Spectral gap of a quantum graph with eight vertices and 16 wires

The wires are CD, DG, EF, GH of length 1; AD, BC, BH of length 2; AE, CG, EG of length 3; AB, AC, BE, BF, DF, FH of length 4. The Hamiltonian is −d²/dx², with ψ continuous and outgoing slopes that add up to zero at each vertex, so λ₁ = 0. Bound the gap λ₂. Does deleting a wire raise it or lower it?

Bounds are rounded outwards (lower ones down, upper ones up). Percentages and ratios come from the printed bounds.

No single cut disconnects the graph, so rearrangement compares it with a ring of the same length 43: λ₂ ≥ 4π²/1849 ≥ 0.0213.

From above, take ψ linear on each wire, with A = 8, B = −1, C = 6, D = 4, E = −5, F = −8, G = 1, H = −3.

wire | ℓ | ∫ψ′² | ∫ψ | ∫ψ²
AB | 4 | 81/4 | 14 | 76
AC | 4 | 1 | 28 | 592/3
AD | 2 | 8 | 12 | 224/3
AE | 3 | 169/3 | 9/2 | 49
BC | 2 | 49/2 | 5 | 62/3
BE | 4 | 4 | −12 | 124/3
BF | 4 | 49/4 | −18 | 292/3
BH | 2 | 2 | −4 | 26/3
CD | 1 | 4 | 5 | 76/3
CG | 3 | 25/3 | 21/2 | 43
DF | 4 | 36 | −8 | 64
DG | 1 | 9 | 5/2 | 7
EF | 1 | 9 | −13/2 | 43
EG | 3 | 12 | −6 | 21
FH | 4 | 25/4 | −22 | 388/3
GH | 1 | 16 | −1 | 7/3
all | 43 | 2747/12 | 4 | 900

With its mean removed, λ₂ ≤ (2747/12)/(900 − 4²/43) = 118121/464208 ≤ 0.2545.

On all such functions, ∫ψ′² − 0.24∫ψ² has the diagonal (0.2933, 0.47, 1.283, 2.11, 1.037, 0.71, 2.027, 1.19) and the off-diagonals −1.04 for ℓ = 1, −0.58 for ℓ = 2, −0.4533 for ℓ = 3 and −0.41 for ℓ = 4. Of its pivots 0.293, −0.103, 13.6, 3.51, 1.34, 0.314, 1.32, 0.613, one is negative, so these functions' gap exceeds 0.24. The rest of a general ψ vanishes at the vertices, adds its energy without a cross term, and costs at least π²/16. By Cauchy–Schwarz, 1/λ₂ ≤ 1/0.24 + 16/π², so λ₂ ≥ 0.1727. Dividing the wires into equal elements, the same two arguments give:

length | nodes | lower | upper | width/upper | time
1 | 35 | 0.2017 | 0.2060 | 2.1% | 2 ms
1/2 | 78 | 0.2022 | 0.2034 | 0.59% | 4 ms
1/4 | 164 | 0.20242 | 0.20269 | 0.13% | 10 ms
1/8 | 336 | 0.202464 | 0.202529 | 0.032% | 80 ms

On a wire of length ℓ, a solution of energy k² is fixed by its end values, which allows an exact count. The number of levels below k² is Σ⌊kℓ/π⌋ plus the number of negative Gaussian pivots of the vertex matrix with diagonal Σ cot kℓ and off-diagonals −1/sin kℓ.

Here every kℓ is below π, so only the pivots count.

k | pivots, A to H | count
0.44997 | 0.552, −1.02, 10.9, 6.58, 2.94, 0.424, 2.46, 0.00081 | 1
0.44998 | 0.552, −1.02, 10.9, 6.58, 2.94, 0.424, 2.46, −0.0020 | 2

The count alone gives 0.2024730 ≤ λ₂ ≤ 0.2024821, and its lower bound is 9.5 times the first one.

Deleting a wire removes both a connection and some length. The same count is repeated for each wire.

deleted | trial ψ at its vertices | new λ₂ ≥ | new λ₂ ≤ | change of midpoint
AE | 8, −5 | 0.15782 | 0.15783 | −22%
DF | 4, −8 | 0.18391 | 0.18392 | −9.2%
AB | 8, −1 | 0.19262 | 0.19263 | −4.9%
BC | −1, 6 | 0.16298 | 0.16299 | −20%
BF | −1, −8 | 0.20406 | 0.20407 | +0.78%
EG | −5, 1 | 0.19365 | 0.19366 | −4.4%
CG | 6, 1 | 0.19807 | 0.19808 | −2.2%
FH | −8, −3 | 0.21696 | 0.21697 | +7.2%
AD | 8, 4 | 0.18203 | 0.18204 | −10%
BE | −1, −5 | 0.20440 | 0.20441 | +0.95%
GH | 1, −3 | 0.15328 | 0.15329 | −24%
DG | 4, 1 | 0.17683 | 0.17684 | −13%
EF | −5, −8 | 0.14058 | 0.14059 | −31%
AC | 8, 6 | 0.24919 | 0.24920 | +23%
BH | −1, −3 | 0.19170 | 0.19171 | −5.3%
CD | 6, 4 | 0.19178 | 0.19179 | −5.3%

Among these, the largest rise is 23%, for AC, and the largest fall is 31%, for EF.